A band-filling lower bound for the attractive Hubbard model on the square lattice with diagonal bonds at n = 5/3

Spin-½ electrons move on an infinite two-dimensional lattice. The bond vectors, in the lattice basis, are of two types:
  α (sides): (1,0), (0,1), with t = 1
  β (diagonals): (1,1), (1,−1), with t = −0.3
Each site has eight bonds.

  H = −Σ_bonds t T_ij + Σ_sites U d_i,

with T_ij = Σ_σ (c†_iσ c_jσ + h.c.), n_i = n_i↑ + n_i↓ and d_i = n_i↑ n_i↓. Here U = −3. There are n = 5/3 electrons per site, and e is the ground-state energy per site. How well does Pauli's principle for the Hubbard operators bound e?

Bounds are rounded outwards (lower ones down, upper ones up). Gaps and percentages come from the printed numbers.

All sites are equivalent, so a ground state averaged over lattice symmetries and spin rotations has ⟨n_iσ⟩ = 5/6. Split c_σ into ξ_σ = c_σ(1 − n_−σ) and η_σ = c_σ n_−σ. Their mean anticommutators are 1/6 and 5/6, with no cross term. On a site Σ_σ η†η = 2d and ξ†η = 0, so for any μ and λ, H − μN is a quadratic form in (ξ, η). Each level ε of the hopping matrix gives it the block [[ε − μ, ε − λ], [ε − λ, ε − μ − 1.5]]. Since 0 ≤ A†A ≤ {A, A†} for any sum A of these operators, the matching block of occupations lies between 0 and diag(1/6, 5/6). Its least energy f is the sum of the negative eigenvalues of that diagonal matrix times the form's block. They solve E² − τE + D = 0, with τ the product's trace and D its determinant. With both spins,
  e ≥ (5/3)μ + 2 avg f(ε),
where avg is the mean over the levels.

The band is ε = −2 cos k₁ − 2 cos k₂ + 0.6 cos(k₁ + k₂) + 0.6 cos(k₁ − k₂). Let w sum the products of t over the walks of j steps from the origin to each site. By j:
    1: 1 on (−1,0), (0,−1), (0,1), (1,0); −0.3 on (−1,−1), (−1,1), (1,−1), (1,1). Σw² = 4.36.
    2: 4.36 on (0,0); 2 on 4 sites; −1.2 on 4 sites; 1.18 on 4 sites; −0.6 on 8 sites; 0.09 on 4 sites. Σw² = 49.2516.
    3: 10.62 on 4 sites; −7.2 on (0,0); −5.643 on 4 sites; 3.81 on 8 sites; −3.6 on 4 sites; −1.8 on 4 sites; 1.54 on 4 sites; −0.981 on 8 sites; 0.27 on 8 sites; −0.027 on 4 sites. Σw² = 829.0516.
    4: 49.2516 on (0,0); 33.72 on 4 sites; −30.744 on 4 sites; 23.7544 on 4 sites; −16.896 on 8 sites; 10.4496 on 4 sites; −7.848 on 4 sites; 7.24 on 8 sites; −4.032 on 8 sites; 2.1286 on 4 sites; −1.524 on 8 sites; 1.08 on 4 sites; 0.5724 on 8 sites; −0.108 on 8 sites; 0.0081 on 4 sites. Σw² ≈ 16572.
The moment M_j = avg ε^j is (−1)^j w at the start, and M_2j = Σw². These and longer walks give M_1 = 0, M_2 = 4.36, M_3 = 7.2, M_4 = 49.2516, M_5 = 163.44, M_6 = 829.0516, M_7 = 3468.024 and M_8 ≈ 16572. Numbers marked ≈ are rounded from exact fractions, which the later steps use.

A site's |t| add up to 5.2, so x = ε/5.2 lies in [−1, 1], and any polynomial p(x) ≤ f there gives a bound. It suffices that p ≤ 0, p ≤ τ and p² − τp + D ≥ 0, which exact root isolation confirms. The mean of x^j is M_j/5.2^j, shown rounded where it is long.
  μ = 0.7, λ = 1.3: τ = ε − 1.95, D = −(1/24)ε − 1/48, p = −2.399x² + 4.328x − 2.03, and 7/6 + 2(−2.03 − 2.399 × 109/676) gives e ≥ −3.6670.
  μ = 1.7, λ = 2.3: τ = ε − 2.95, D = −(1/24)ε + 1/48, p = −1.487x⁴ − 1.181x³ − 0.211x² + 5.209x − 2.951, and 17/6 + 2(−2.951 − 0.211 × 109/676 − 1.181 × 0.051206 − 1.487 × 0.067361) gives e ≥ −3.4580.
  μ = 1.3, λ = 1.9: τ = ε − 2.55, D = −(1/24)ε + 1/240, p = 2.19x⁶ + 0.545x⁵ − 3.341x⁴ − 1.916x³ − 0.208x² + 5.207x − 2.556, and 13/6 + 2(−2.556 − 0.208 × 109/676 − 1.916 × 0.051206 − 3.341 × 0.067361 + 0.545 × 0.042987 + 2.19 × 0.041934) gives e ≥ −3.4283.
For the last, with each entry rounded from its exact value:
ε | τ | D | roots | f | p
−5.2 | −7.750 | 0.221 | −7.721, −0.029 | −7.750 | −7.751
−3.9 | −6.450 | 0.167 | −6.424, −0.026 | −6.450 | −6.567
−2.6 | −5.150 | 0.113 | −5.128, −0.022 | −5.150 | −5.164
−1.3 | −3.850 | 0.058 | −3.835, −0.015 | −3.850 | −3.854
0 | −2.550 | 0.004 | −2.548, −0.002 | −2.550 | −2.556
1.3 | −1.250 | −0.050 | −1.289, 0.039 | −1.289 | −1.309
2.6 | 0.050 | −0.104 | −0.299, 0.349 | −0.299 | −0.402
3.9 | 1.350 | −0.158 | −0.109, 1.459 | −0.109 | −0.114
5.2 | 2.650 | −0.213 | −0.078, 2.728 | −0.078 | −0.079

Upper bounds come from trial states. Uncorrelated sites, filled at random so as to minimize just the on-site terms, have energy −2.5. A BCS state (on-site pair amplitudes up to 0.06) gives e ≤ −3.3218. Separate strips holding 3/4 of the bonds, in matrix-product states of bond dimension 50, give e ≤ −3.2094. A gap is the distance from a lower bound to −3.3218, relative to the energy −2.5 + 3.3218 = 0.8218 gained over the uncorrelated sites.

Higher degrees use longer walks:
highest degree allowed | μ | λ | lower bound | gap | seconds
2 | 0.7 | 1.3 | −3.6670 | 42% | 0.2
4 | 1.7 | 2.3 | −3.4580 | 17% | 0.2
6 | 1.3 | 1.9 | −3.4283 | 13% | 0.3
8 | 1.28 | 1.93 | −3.4053 | 10% | 0.3
12 | 1.32 | 1.95 | −3.3975 | 9.2% | 0.4
16 | 1.28 | 1.93 | −3.3937 | 8.7% | 0.6
24 | 1.28 | 1.93 | −3.3923 | 8.6% | 1

Bounding the two parts of H separately gives −1.2437 for the free band (at degree 24) and −2.5 for the on-site term, or −3.7437 together, a gap of 51%. The table's last row closes 83% of that. With λ = μ, so that no multiple of ξ†η = 0 is added to H − μ Σ c†c, degree 24 gives −3.4677 in place of −3.3923.

Anderson's bound instead spreads one cell of H − μN over equivalent terms of an operator h on the sites 00 01 02 10 11 12, numbered from 1, and takes its lowest level over all particle numbers. Sites are named by position, so 10 is the site at (1,0). The best weights, at μ = 0.33, round to
  h = −1.29(T_12 + T_23 + T_45 + T_56)/4 − 0.08(T_14 + T_36)/2 − 0.63 T_25 + 0.6(T_15 + T_24 + T_26 + T_35)/4 − 0.94(d_1 + d_3 + d_4 + d_6)/4 − 2.06(d_2 + d_5)/2 + 0.35(n_1 + n_3 + n_4 + n_6)/4 − 0.68(n_2 + n_5)/2.
With 0, 1, 2, … electrons the lowest levels are about 0.00, −1.03, −2.64, −3.30, −4.25, −4.23, −4.32, −4.28, −4.371, −4.33, −4.387, −3.98, −3.66. The proved minimum gives e ≥ −4.3868 + 0.33 × 5/3 = −3.8368.
Below, U varies, and new upper bounds are from mean-field states.
U | separate parts | degree 24 | cluster | upper bound
−0.75 | −1.8687 | −1.7687 | −2.2553 | −1.7582
−1.5 | −2.4937 | −2.3023 | −2.7797 | −2.2791
−3 | −3.7437 | −3.3923 | −3.8368 | −3.3218
−6 | −6.2437 | −5.6456 | −5.9946 | −5.4925
−12 | −11.2437 | −10.3585 | −10.5356 | −10.2356
The cluster never beats the degree-24 bound here.

Result: −3.3923 ≤ e ≤ −3.3218, a gap of 8.6%. The lower bound comes from band filling at degree 24, by a separate certificate that is not shown.